Two-sided bounds on the detachment energies of PCO⁻

PCO⁻ is linear, in the order P–C–O along z. It has P–C = 1.62 Å and C–O = 1.21 Å. Ĥ is the Coulomb Hamiltonian of 10 electrons (20 more are frozen) in 9 orbitals: 2π⁴ 9σ² 3π⁴ of Hartree–Fock (RHF) in aug-cc-pVDZ, and the 4 virtual combinations closest to the STO-3G space. Its rounded integrals define a finite-basis problem, not the continuum one. Energies are in eV, with totals counted from E(RHF) = −453.498 Eh. The Fock levels are 2π −10.44 (67% on O), 9σ −7.73 (81% on P), 3π −2.79 (70% on P), 4π 12.52 (56% on C), 10σ 18.15 (52% on P) and 11σ 31.70 (53% on C). Percentages are uncertified weights of orbitals on atoms and, below, of vectors in excitations i → a of the RHF determinant (only the largest are listed).

ψ is the lowest of 1386 ¹A₁ states (in C₂v). Bound the vertical detachment energies I₁ ≤ I₂ ≤ …, counted within each symmetry, to ²B₂ and ²A₁ states of PCO in the same orbitals, with trial spaces of up to n + 1 holes and n particles (1h, 2h1p, …) and sharp floors under higher levels. Bounds are rounded outwards. Widths are taken from the printed bounds; other table entries, intermediate steps and diagnostics use unrounded values.

As exceptions, the intervals for I + ε and comparisons between bounds come from the printed numbers. In the tables, the Ritz value θ₁ is an upper bound, and so is rounded up.

A converged Temple bound fixes ψ's energy at −2.1934. Counted from there, Ritz values θ_j are upper bounds on I_j. Let W be the Gram matrix of their residuals, with W₁₁ = σ₁². Let β_m be level m + 1, rounded down after an untimed diagonalization and proved by a Cholesky factorization, so that I_(m+1) ≥ β_m. If θ_m < β_m, the eigenvalues of the m×m matrix θ_j δ_jk − W_jk/√((β_m − θ_j)(β_m − θ_k)) are lower bounds on I₁ to I_m (Lehmann; Temple for m = 1).

²B₂ has 2212 states, beginning with 91% 3π hole, 70% 2π hole, 87% 3π² → 4π and 88% 3π² → 4π, and β₁ = 7.59, β₂ = 8.67 and β₃ = 9.18. The bare 3π hole has θ = 2.794 + 2.193, and 16% of its variance is from 2h1p terms; its largest part is 36% 2π² 3π → 4π². At 4h3p, θ₁ = 2.602, θ₂ = 7.679, W₁₁ = 2.998, W₂₂ = 5.008 and |W₁₂| = 0.8338. Temple gives I₁ ≥ 2.602 − 2.998/(7.59 − 2.602) ≈ 2.00. For m = 2 the diagonal is 2.602 − 2.998/6.068 = 2.11 and 7.679 − 5.008/0.991 = 2.63, and the coupling 0.8338/√(6.068×0.991) = 0.340, so I₁ ≥ 1.93 and I₂ ≥ 2.79.
space | size | ms | θ₁ | σ₁ | I₁ ≥ (m = 1) | I₁ ≥ (m = 2) | I₁ ≥ (m = 3) | I₂ without β₁
1h | 2 | 14 | 4.99 | 8.73 | −24.27 | – | – | ≤ 12.64
2h1p | 27 | 22 | 4.45 | 8.28 | −17.34 | – | – | ≤ 9.33
3h2p | 203 | 26 | 2.73 | 2.97 | 0.91 | −10.03 | – | [1.24, 7.94]
4h3p | 728 | 83 | 2.61 | 1.73 | 2.00 | 1.93 | 1.64 | [2.79, 7.68]
5h4p | 1484 | 880 | 2.558 | 0.428 | 2.521 | 2.527 | 2.530 | [7.46, 7.60]
6h5p | 2009 | 2200 | 2.5560 | 0.138 | 2.5521 | 2.5528 | 2.5530 | [7.545, 7.592]
At 5h4p, m = 3 is 1.3 times as tight as Temple. At 3h2p, m = 2 is 7.0 times looser than Temple.

²A₁ has 2212 states, beginning with 89% 9σ hole, 81% 3π² → 10σ, 75% 9σ 3π → 4π and 83% 3π² → 10σ, and β₁ = 13.17, β₂ = 13.78 and β₃ = 13.79. The bare 9σ hole has θ = 7.733 + 2.193, and 13% of its variance is from 2h1p terms; its largest part is 38% 2π² 9σ → 4π². At 3h2p, Temple gives I₁ ≥ 7.641 − 3.475²/(13.17 − 7.641) ≈ 5.45.
space | size | ms | θ₁ | σ₁ | I₁ ≥ (m = 1) | I₁ ≥ (m = 2) | I₁ ≥ (m = 3)
1h | 1 | 8 | 9.93 | 8.49 | −12.30 | – | –
2h1p | 27 | 25 | 9.31 | 7.93 | −6.97 | – | –
3h2p | 201 | 29 | 7.65 | 3.47 | 5.45 | – | –
4h3p | 731 | 95 | 7.41 | 1.45 | 7.04 | 3.21 | –
5h4p | 1481 | 980 | 7.376 | 0.410 | 7.346 | 7.348 | –
6h5p | 2011 | 2700 | 7.3731 | 0.0615 | 7.3723 | 7.3724 | 7.3724
At 4h3p, m = 2 is 11 times looser than Temple.

The best bounds, including those from β, compare with Koopmans' theorem (ε is the Fock level, as rounded) as follows, for the distinct tabulated levels enclosed to within 2 eV:
state | largest part | I | width/I | Koopmans' −ε | I + ε
1 ²B₂ | 91% 3π hole | [2.5530, 2.5560] | 0.12% | 2.79 | [−0.2370, −0.2340]
1 ²A₁ | 89% 9σ hole | [7.3724, 7.3731] | 0.0095% | 7.73 | [−0.3576, −0.3569]
2 ²B₂ | 70% 2π hole | [7.59, 7.592] | 0.026% | 10.44 | [−2.850, −2.848]